Counting the levels of NaF¹⁹⁺ under −18 at R = 2

An electron in ℝ³ has H = −½Δ − 11/r_A − 9/r_B in atomic units, with A and B fixed 2 apart. How many states, not counting spin, lie below E = −18?

Intervals for energies are rounded outwards (lower ends down, upper ends up). The percentage comes from the printed numbers.

The united atom, of charge 20, has n < 10/3 there, or 1 + 4 + 9 = 14 states. Separate atoms, each shifted by the other charge over R, have 1 + 4 = 5 on A under −27/2 and 1 on B under −25/2. The classical phase space holds 5.19. None of this is a proof.

With ξ = (r_A+r_B)/2, η = (r_B−r_A)/2 and axial angular momentum ±m, 2r_Ar_B(H + 18) splits into
X = −∂(ξ²−1)∂ + m²/(ξ²−1) + 36(ξ²−1) − 40ξ and Y = −∂(1−η²)∂ + m²/(1−η²) + 36(1−η²) − 4η.
Its positive prefactor keeps the number of negative directions, so each pair of eigenvalues with αᵢ + βⱼ < 0 is one level under −18, whose united-atom name has l = j+m and n = i+l+1. On Laguerre and Legendre series X and Y are diagonal plus squares. Dropping all squares gives αᵢ ≥ 12(2i+m+1) − m²/4 − 430/9 and βⱼ ≥ l(l+1) − 4. Keeping the squares among the first N and L coefficients raises these floors, and setting the other coefficients to zero gives ceilings. That brackets the number of levels at each m:
N | L | m=0 | m=1 | m≥2 | states | time
0 | 0 | 0–10 | 0–5 | 0–2 | 0–24 | 1 ms
2 | 3 | 2–9 | 0–3 | 0 | 2–15 | 2 ms
3 | 5 | 4–6 | 1 | 0 | 6–8 | 3 ms
4 | 7 | 4 | 1 | 0 | 6 | 4 ms

Here are the eigenvalues, each certified to a unit in its last place, and the last β with which each α has a negative sum. All of them grow with m, so the first empty m ends the list.
m = 0: α = −30.6, −9.0, 16.6, …; β = 7.3, 14.6, 27.3, 32.5, …. −30.6 pairs up to 27.3 (1sσ to 3dσ); −9.0 pairs up to 7.3 (2sσ).
m = 1: α = −20.9, 2.8, …; β = 18.5, 24.9, …. −20.9 pairs up to 18.5 (2pπ).
m = 2: α = −11.1, …; β = 29.6, …. No sum is negative.
That makes exactly 4 + 2×(1) = 6 states.

Compared with the united atom, 3sσ, 3pσ, 3pπ, 3dπ and 3dδ have risen above −18. The last level in is 2sσ, in [−19.1, −19.0], and the first out is 4fσ, in [−16.9, −16.8]. Phase space was 14% too low.

At R = 1, X's last terms become 9(ξ²−1) − 20ξ, and Y's 9(1−η²) − 2η.
m = 0: α = −16.90, −6.96, 6.80, …; β = 3.27, 6.42, 11.14, 16.67, 24.61, …. −16.90 pairs up to 16.67 (1sσ to 4fσ); −6.96 pairs up to 6.42 (2sσ, 3pσ).
m = 1: α = −13.2, −1.0, …; β = 8.2, 11.2, 17.0, …. −13.2 pairs up to 11.2 (2pπ, 3dπ).
m = 2: α = −9.2, …; β = 13.4, …. No sum is negative.
That makes exactly 6 + 2×(2) = 10 states. From R = 2, the list gains 3dπ, 3pσ and 4fσ.